Randomly frozen atoms in a harmonic stacked honeycomb lattice: the zero-point energy

Atoms of mass 1 on the infinite stacked honeycomb lattice (honeycomb layers directly above one another) have one displacement x each. A site has 3 in-plane bonds and 2 interlayer bonds. A bond costs ½K(x_i − x_j)², with K = 4 (in-plane) and 1 (interlayer). Independently, with probability 1/2, each atom is frozen in place.
Bound the quantum ground-state energy per atom, e, with ħ = 1.

Bounds and ranges, including those in percent, are rounded outwards (lower ends down, upper ends up). Gaps and other percentages come from the printed bounds.

Let ξ = 1 or 0 be the factor on an atom's inverse mass, so that ξ_k = ⟨ξᵏ⟩ = 1/2 for every k ≥ 1. With D the force-constant matrix in mass-weighted coordinates, e = ½ tr √D per atom. This is 1.797391 to 1.797492 if every ξ = 1, and 0 if every ξ = 0. It is jointly concave in the ξ's and, as a trace norm, jointly convex in their square roots. By Jensen's inequality, the uniform crystal with ξ = 1/2 gives e ≤ 1.272, and that with ξ = 1/4 = ⟨√ξ⟩² gives e ≥ 0.898. The latter is also the energy of two pure domains, up to rounding.

At most μ₀ = 1/2 mode per atom can have ω > 0. The moments μ_k = tr Dᵏ per atom are sums over closed walks on the atoms. Staying has the weight 14/m, and stepping along a bond −K/m. Using one atom j times brings a factor ξ_j:
μ₁ = 14ξ₁ = 7
μ₂ = 196ξ₂ + 50ξ₁² = 221/2
μ₃ = 2744ξ₃ + 2100ξ₁ξ₂ = 1897
μ₄ = 38416ξ₄ + 39200ξ₁ξ₃ + 20370ξ₂² + 3460ξ₁²ξ₂ + 192ξ₁⁴ = 34545
μ₅ = 537824ξ₅ + 686000ξ₁ξ₄ + 739900ξ₂ξ₃ + 121100ξ₁²ξ₃ + 121100ξ₁ξ₂² + 13440ξ₁³ξ₂ = 656502

Now 2e sums ω over the modes, and μ_k sums ω²ᵏ. By Hölder's inequality, e ≤ ½√(μ₀μ₁) ≤ 0.9355 and e ≥ ½√(μ₁³/μ₂) ≥ 0.8809. Polynomials that are nonnegative for ω ≥ 0 and have no odd power beyond ω, summed over the modes, do better:
(ω − 3)²(ω − 4)²(ω² + 14ω + 61) = ω⁶ − 62ω⁴ + 2245ω² − 8232ω + 8784 ≥ 0, so 16464e ≤ 8784μ₀ + 2245μ₁ − 62μ₂ + μ₃, or e ≤ 0.9204.
ω(ω − 4)⁴(ω³ + 16ω² + 92.8ω + 204.8) = ω⁸ − 67.2ω⁶ + 1792ω⁴ − 28672ω² + 52428.8ω ≥ 0, so 104857.6e ≥ 28672μ₁ − 1792μ₂ + 67.2μ₃ − μ₄, or e ≥ 0.9119.

Such polynomials with n double roots need the moments up to μ_2n, and the best roots are Gauss nodes. The moments are exact, from an expansion in the fluctuations of ξ with the listed number of terms.
n | μ_2n/μ_(2n−1) | terms | e ≥ | e ≤ | gap/upper bound | seconds from n − 1 to n
2 | 18.2 | 355 | 0.9146 | 0.9199 | 0.58% | 0.003
3 | 19.6 | 2585 | 0.91839 | 0.91909 | 0.076% | 0.009
4 | 20.5 | 17595 | 0.918902 | 0.919023 | 0.013% | 0.04
5 | 21.1 | 116053 | 0.918993 | 0.919014 | 0.0023% | 0.4
6 | 21.5 | 755985 | 0.919007 | 0.919013 | 0.00065% | 3
In all, 0.919007 ≤ e ≤ 0.919013.

The random mixture lies 2.254% to 2.261% above two pure domains. At other probabilities, with n = 5:
probability | μ₁ | μ₂ | e ≥ | e ≤ | excess over domains
0.1 | 12.6 | 216.9 | 1.62534 | 1.62626 | 0.46% to 0.54%
0.25 | 10.5 | 175.125 | 1.364285 | 1.364520 | 1.19% to 1.23%
0.75 | 3.5 | 52.125 | 0.463756 | 0.463757 | 3.200% to 3.207%
0.9 | 1.4 | 20.1 | 0.186463 | 0.186464 | 3.735% to 3.742%